A Delsarte–Yudin test of the axes through an eigenspace embedding of the folded 7-cube as a ground state of 1/r⁶ on ℝP²⁰

N = 64 undirected axes in ℝ²¹ act as classical particles. Two at an angle θ have the distance r = sin θ. The energy E sums 1/r⁶ over all 2016 pairs, and E₀ is its minimum. The candidate is the axes through the vertices of the folded 7-cube, which is distance-regular with intersection array {7, 6, 5; 1, 2, 3}, projected on the eigenspace 3 of its adjacency matrix and normalized.

Bounds are rounded outwards (lower ones down, upper ones up). Unlike other decimals, differences from a bound (also as percentages) use its printed value, and shares of the slack are rounded so that they add up.

A vertex has 7, 21, 35 others at graph distances 1, 2, 3. The eigenvalue equation for the inner products t_i at distance i reads 7t₁ = 3, 1 + 6t₂ = 3t₁, 2t₁ + 5t₃ = 3t₂, so they are 3/7, 1/21, −1/7. Their squares sum to 64/21 over all vertices, which confirms the dimension 64/(64/21) = 21. For axes these inner products are squared.

With t = cos²θ, a pair has f(t) = 1/(1 − t)³. The zonal polynomials of ℝP²⁰ are P₁ = (21t − 1)/20, P₂ = (575t² − 138t + 3)/440, P₃ = (1305t³ − 675t² + 75t − 1)/704, P₄ = (267003t⁴ − 226548t³ + 54810t² − 3780t + 35)/91520, P₅ = (365893t⁵ − 445005t⁴ + 178002t³ − 26970t² + 1305t − 9)/73216, … Decimals are calculated from unrounded values, and then rounded.
t | partners n | f | P₁ | P₂ | P₃ | P₄ | P₅
1/441 | 21 | 1.006834 | −1/21 | 1189/194481 | −0.0011838 | 0.00029182 | −8.4373×10⁻⁵
1/49 | 35 | 117649/110592 | −1/35 | 127/132055 | 479/1294139 | −0.00023158 | 0.00010704
9/49 | 7 | 117649/64000 | 1/7 | −177/26411 | −3511/1294139 | 0.00098208 | −8.4311×10⁻⁵
So E/N = ½ Σ n f = 35.62238. The candidate's structure factors S_k = 1 + Σ n P_k are S₁ = 0, S₂ = 113600/101871, S₃ = 0.96910, S₄ = 1.0049, S₅ = 1.0014, so it's a 1-design. Any configuration's S_k are sums of squares, and for h = Σ c_k P_k,
2E/N = 64c₀ − h(1) + Σ n (f − h) + Σ_(k≥1) c_k S_k.
A bound needs h ≤ f and c₁, c₂, … ≥ 0.

Interpolating f at its own 1/441, 1/441, 1/49, 1/49, 9/49, 9/49 gives Newton coefficients 1.006834, 3.027366, 6.257532, 10.71189, 21.40271, 38.71947, and h = 1.200556 + 5.412065 P₁ + 13.96961 P₂ + 22.57263 P₃ + 20.43795 P₄ + 7.747852 P₅. It proves E₀/N ≥ 2.74, and misses the candidate by (c₂S₂ + c₃S₃ + c₄S₄ + c₅S₅)/2 ≈ 32.9.

With S₁ = 0 the 63 partners have the mean t = 43/1323, so Jensen's inequality suggests a tangent nearby. At t = 1/30, f = 27000/24389 and f′ = 3.435692, so the tangent is h = 1.156138 + 3.272088 P₁. The slack f − h = (900/707281)(t − 1/30)²(5281 − 7140t + 2700t²)/(1 − t)³ is nonnegative on [0, 1). Hence E₀/N ≥ (64c₀ − h(1))/2 ≈ (64 × 1.156138 − 108000/24389)/2, and
34.782 ≤ E₀/N ≤ 35.623.

These bounds differ by 0.841, which is 38% of the 2.23 saved over random positions. Of the slack, 8.1% comes from t = 1/441, 2.4% from t = 1/49 and 89.5% from t = 9/49. The candidate is not a ground state: numerical descent reaches a verified E/N ≤ 34.815, which is below the candidate's E/N by 0.807, or 96% of the gap. So 34.782 ≤ E₀/N ≤ 34.815.